Partition function of an Ising spin glass on the Heawood graph

Spins σ = ±1 on sites a to n have H = −ΣJσσ′ over 21 bonds.
J = 1: ab, dm, ej, fg, ij, jk, lm
J = −1: af, an, bc, bk, cd, ch, de, ef, gh, gl, hi, in, kl, mn
Bound ln Z at kT = 1.

Bounds are rounded outwards (lower ones down, upper ones up), and the gaps between them come from the printed numbers.

As a trial state, keep only the tree af, an, bc, bk, cd, ch, de, ej, gl, ij, kl, lm, mn. Correlations multiply along it, with t = tanh(1) = 0.7616, so the other bonds' J⟨σσ⟩ are: ab via nmlk, t⁵; dm via cbkl, t⁵; ef via dcbklmna, −t⁹; fg via anml, t⁵; gh via lkbc, t⁵; hi via cdej, t⁵; in via jedcbklm, −t⁹; jk via edcb, t⁵. Gibbs–Bogoliubov adds (6t⁵ − 2t⁹)/T to 14 ln 2 + 13 ln cosh(1), so ln Z ≥ 16.708. Retuning the tree's correlations gives 18.165, with bk moving most, to −0.998.

If a random tree contains each bond with probability ρ, then H is the mean of tree models with couplings J/ρ, and convexity bounds ln Z from above. With the two trees
ab, af, an, bk, cd, dm, ef, fg, gl, hi, in, jk, lm
ab, af, bc, ch, de, dm, ej, gh, hi, ij, kl, lm, mn
equally likely, ln Z ≤ 14 ln 2 + 5 ln cosh(1) + 8 ln cosh(2) ≤ 22.473. Over all 50,421 spanning trees, ρ is the effective resistance: 13/21 on every bond. That gives 22.198.

Any n sites can hold Σρ ≤ n − 1, and within that limit the best ρ evens out |J|/ρ. The densest part is the whole graph, with Σ|J| = 21 for 13 tree bonds. So ln Z ≤ 14 ln 2 + 13 ln cosh(21/13) ≤ 22.198, whatever the signs.

Splitting Z by the relative signs of some spins merges them into one, which feels the sum of their fields. Each line bounds one branch's ln Z with its own best ρ, after any constant ΣJσσ′/T among the merged spins.
a = c: field −d − f − h − n; 13 ln 2 + 11 ln cosh(18/11) + ln cosh(1) ≤ 20.230
a = −c: field 2b + d − f + h − n; 13 ln 2 + ln cosh(2) + 11 ln cosh(19/11) ≤ 22.054
a = c = e: field −2d − 2f − h + j − n; 12 ln 2 + 2 ln cosh(2) + 8 ln cosh(7/4) + ln cosh(1) ≤ 20.0944
a = c = −e: field −h − j − n; 12 ln 2 + 8 ln cosh(3/2) + 3 ln cosh(1) ≤ 16.4627
a = −c = e: field 2b − 2f + h + j − n; 12 ln 2 + 2 ln cosh(2) + 8 ln cosh(7/4) + ln cosh(1) ≤ 20.0944
a = −c = −e: field 2b + 2d + h − j − n; 12 ln 2 + 2 ln cosh(2) + 8 ln cosh(7/4) + ln cosh(1) ≤ 20.0944
a = c = e = i: field −2d − 2f − 2h + 2j − 2n; 11 ln 2 + 9 ln cosh(2) + ln cosh(1) ≤ 19.984
a = c = e = −i: field −2d − 2f; 11 ln 2 + 2 ln cosh(2) + 3 ln cosh(4/3) + 5 ln cosh(1) ≤ 14.566
a = c = −e = i: field −2h − 2n; 11 ln 2 + 2 ln cosh(2) + 3 ln cosh(4/3) + 5 ln cosh(1) ≤ 14.566
a = c = −e = −i: field −2j; 11 ln 2 + ln cosh(2) + 9 ln cosh(1) ≤ 12.854
a = −c = e = i: field 2b − 2f + 2j − 2n; 11 ln 2 + 5 ln cosh(2) + 3 ln cosh(5/3) + 2 ln cosh(1) ≤ 18.143
a = −c = e = −i: field 2b − 2f + 2h; 11 ln 2 + 4 ln cosh(2) + 2 ln cosh(3/2) + 4 ln cosh(1) ≤ 16.371
a = −c = −e = i: field 2b + 2d − 2n; 11 ln 2 + 4 ln cosh(2) + 2 ln cosh(3/2) + 4 ln cosh(1) ≤ 16.371
a = −c = −e = −i: field 2b + 2d + 2h − 2j; 11 ln 2 + 5 ln cosh(2) + 3 ln cosh(5/3) + 2 ln cosh(1) ≤ 18.143
The table sums Z over these branches and those of further splits, giving each its own retuned tree for the lower bound. The spins are picked greedily for the upper bound, in an untimed search. Gaps are relative to ln Z − 14 ln 2, which by enumeration is 8.907.
spins merged | ln Z ≥ | ln Z ≤ | gap | time
ac | 18.382 | 22.204 | 43% | 0.1 s
ace | 18.463 | 21.202 | 31% | 0.2 s
acei | 18.558 | 20.307 | 20% | 0.3 s
aceig | 18.574 | 19.641 | 12% | 0.6 s
aceigm | 18.601 | 19.066 | 5.2% | 0.5 s
aceigmk | 18.610 | 18.611 | 0.011% | 0.2 s

Of 28 rings of 6 bonds, 14 are frustrated. Enumeration gives the levels −17 (×2), −15 (×12), −13 (×44), −11 (×152), … and ln Z = 18.611. Bethe's choice ρ = 1 gives 18.813, which the bounds already show to be too high. At other temperatures, without branching, ln Z is bounded as follows.
T | tree ≥ | exact | reweighted ≤
4 | 10.10 | 10.35 | 10.74
2 | 11.35 | 12.23 | 13.56
1/2 | 34.78 | 34.80 | 42.72
1/4 | 68.69 | 68.70 | 84.70